The total spin of the ground state of a Heisenberg magnet on a graph of eight sites and twelve bonds

Site i has spin sᵢ and spin vector Sᵢ (ħ = 1). How large can the total spin of a ground state be, and how much does a larger spin cost?
  (a) H = S₁·S₂ + S₁·S₃ + S₁·S₄ + S₂·S₅ + S₂·S₆ + S₃·S₇ + S₃·S₈ + S₄·S₇ + S₄·S₈ + S₅·S₆ + S₅·S₇ + S₆·S₈, with all spins 1/2
  (b) H = −S₁·S₂ + 3S₁·S₃ + 3S₁·S₄ + S₂·S₅ + 3S₂·S₆ + 3S₃·S₇ + S₃·S₈ + 3S₄·S₇ + S₄·S₈ + 3S₅·S₆ − S₅·S₇ + S₆·S₈, with all spins 1/2

Bounds are rounded outwards (lower ones down, upper ones up). Percentages come from the rounded numbers as printed.

(a) First take a + b − c − d, where a = (1,2)(3,7)(4,8)(5,6), b = (1,2)(3,8)(4,7)(5,6), c = (1,3)(2,5)(4,7)(6,8), d = (1,4)(2,5)(3,7)(6,8) are products of singlets (↑↓ − ↓↑)/√2. Between two of them, Sᵢ·Sⱼ is −3/4 or 3/4 times the overlap if their bonds link i to j in an odd or even number of steps, and otherwise 0. So
  ⟨a|H|a⟩ = (3/4)(−1 − 1 − 1 − 1) = −3
  ⟨a|b⟩ = 1/2, ⟨a|H|b⟩ = (3/8)(−1 − 1 − 1 − 1 − 1 − 1) = −9/4
  ⟨a|c⟩ = −1/8, ⟨a|H|c⟩ = (−3/32)(−1 − 1 − 1 − 1 + 1 − 1 − 1 − 1 − 1 − 1 + 1 − 1) = 3/4
  ⟨a|d⟩ = −1/4, ⟨a|H|d⟩ = (−3/16)(−1 − 1 − 1 + 1 − 1 − 1 − 1 − 1) = 9/8
  ⟨b|H|b⟩ = (3/4)(−1 − 1 − 1 − 1) = −3
  ⟨b|c⟩ = −1/4, ⟨b|H|c⟩ = (−3/16)(−1 − 1 − 1 + 1 − 1 − 1 − 1 − 1) = 9/8
  ⟨b|d⟩ = −1/8, ⟨b|H|d⟩ = (−3/32)(−1 − 1 − 1 − 1 + 1 − 1 − 1 − 1 − 1 − 1 + 1 − 1) = 3/4
  ⟨c|H|c⟩ = (3/4)(−1 − 1 − 1 − 1) = −3
  ⟨c|d⟩ = 1/2, ⟨c|H|d⟩ = (3/8)(−1 − 1 − 1 − 1 − 1 − 1) = −9/4
  ⟨d|H|d⟩ = (3/4)(−1 − 1 − 1 − 1) = −3
and ⟨H⟩ = [−3 + 2·(−9/4) − 2·(3/4) − 2·(9/8) − 3 − 2·(9/8) − 2·(3/4) − 3 + 2·(−9/4) − 3]/[1 + 2·(1/2) − 2·(−1/8) − 2·(−1/4) + 1 − 2·(−1/4) − 2·(−1/8) + 1 + 2·(1/2) + 1] = −19/5 = −3.8.

Over all pairs of a group with total spin S, Σ Sᵢ·Sⱼ = [S(S+1) − Σ sᵢ(sᵢ+1)]/2. Two groups of sites whose spins add up to p and q have, at total spin S, a scalar product of at least [S(S+1) − p(p+1) − q(q+1)]/2. When a block's field μ equals one of its allowed values of S, S(S+1)/2 − μS is least there. A multiplet of spin 2 or more has a member with Σᵢ Sᵢᶻ ≥ 2. On it, write H as the sum of the left sides in
  S₁·S₂ − (S₁ + S₂)ᶻ ≥ (2 − 2·(3/4))/2 − 1 = −3/4
  S₅·S₇ − (S₅ + S₇)ᶻ ≥ −3/4
  S₆·S₈ − (S₆ + S₈)ᶻ ≥ −3/4
  (1/3)[S₁·(S₃ + S₄) − (3/2)(S₁ + S₃ + S₄)ᶻ] ≥ (1/3)[(15/4 − 3/4 − 2)/2 − 9/4] = −7/12
  (1/3)[S₇·(S₃ + S₄) − (3/2)(S₃ + S₄ + S₇)ᶻ] ≥ −7/12
  (1/3)[S₈·(S₃ + S₄) − (3/2)(S₃ + S₄ + S₈)ᶻ] ≥ −7/12
  (2/3)[(S₃ + S₄)·(S₁ + S₇ + S₈) − (3/2)(S₁ + S₃ + S₄ + S₇ + S₈)ᶻ] ≥ (2/3)[(15/4 − 2 − 15/4)/2 − 9/4] = −13/6
  S₂·S₅ + S₂·S₆ + S₅·S₆ − (3/2)(S₂ + S₅ + S₆)ᶻ ≥ (15/4 − 3·(3/4))/2 − 9/4 = −3/2
  (5/2)Σᵢ Sᵢᶻ ≥ 5
The shared terms add up: −1 − (1/3)·(3/2) − (2/3)·(3/2) + 5/2 = 0 for S₁ᶻ, S₇ᶻ, S₈ᶻ; −1 − 1·(3/2) + 5/2 = 0 for S₂ᶻ, S₅ᶻ, S₆ᶻ; 1/3 + 2/3 = 1 for S₁·S₃, S₁·S₄, S₃·S₇, S₄·S₇, S₃·S₈, S₄·S₈; −(1/3)·(3/2) − (1/3)·(3/2) − (1/3)·(3/2) − (2/3)·(3/2) + 5/2 = 0 for S₃ᶻ, S₄ᶻ. So its energy is at least −8/3 ≥ −2.6667.

Every ground state therefore has spin at most 1, and reaching spin 2 costs at least −8/3 + 19/5 = 17/15 ≥ 1.1333. Numerically (uncertified) the two energies are −3.896 and −1.796, so that is 54% of the true cost.

(b) First take the state with
  S₁ + S₇ (spin 1) and S₃ + S₄ (spin 1) coupled to spin 0, with scalar product −2
  S₆ and S₂ + S₅ (spin 1) coupled to spin 1/2 up, with scalar product −1 and ⟨S₂ᶻ⟩ = ⟨S₅ᶻ⟩ = 1/3, ⟨S₆ᶻ⟩ = −1/6
  S₈ᶻ = 1/2
In a group of sites at its largest spin p, Sᵢ acts as sᵢ/p times the group's spin, and an inner bond gives sᵢsⱼ. The moments follow from a rule: if spins p and q are coupled to total spin S with Sᶻ = S, the first has the mean z component [S(S+1) + p(p+1) − q(q+1)]/(2S + 2). A bond between separate factors of the state gives ⟨Sᵢᶻ⟩⟨Sⱼᶻ⟩. This gives ⟨H⟩ = 3·(−1/2) + 3·(−1/2) + 1/4 + 3·(−1/2) + 3·(−1/2) + 3·(−1/2) + 3·(−1/2) + (−1/6)·(1/2) = −53/6 ≤ −8.8333.

If the spins of two groups of sites add up to p ≥ q, the scalar product of their spin vectors is at least −q(p + 1). A multiplet of spin 2 or more has a member with Σᵢ Sᵢᶻ ≥ 2. On it, write H as the sum of the left sides in
  −S₁·S₂ ≥ −1/4
  −S₅·S₇ ≥ −1/4
  S₆·(S₂ + S₅) ≥ −(1/2)·2 = −1
  S₆·(S₂ + S₅ + S₈) − 2(S₂ + S₅ + S₆ + S₈)ᶻ ≥ (6 − 3/4 − 15/4)/2 − 4 = −13/4
  2[(S₁ + S₇)·(S₃ + S₄) − (S₁ + S₃ + S₄ + S₇)ᶻ] ≥ 2[(2 − 2·2)/2 − 1] = −4
  (S₃ + S₄)·(S₁ + S₇ + S₈) − (3/2)(S₁ + S₃ + S₄ + S₇ + S₈)ᶻ ≥ (15/4 − 2 − 15/4)/2 − 9/4 = −13/4
  S₂·S₅ + S₂·S₆ + S₅·S₆ − (3/2)(S₂ + S₅ + S₆)ᶻ ≥ −3/2
  (7/2)Σᵢ Sᵢᶻ ≥ 7
Here 1 + 1 + 1 = 3 for S₂·S₆, S₅·S₆; −1·2 − 1·(3/2) + 7/2 = 0 for S₆ᶻ, S₂ᶻ, S₅ᶻ, S₈ᶻ; 2 + 1 = 3 for S₁·S₃, S₁·S₄, S₃·S₇, S₄·S₇; −2 − 1·(3/2) + 7/2 = 0 for S₁ᶻ, S₇ᶻ, S₃ᶻ, S₄ᶻ. So its energy is at least −13/2 = −6.5.

Every ground state therefore has spin at most 1, and reaching spin 2 costs at least −13/2 + 53/6 = 7/3 ≥ 2.3333. Numerically the two energies are −9.235 and −5.972, so that is 72% of the true cost.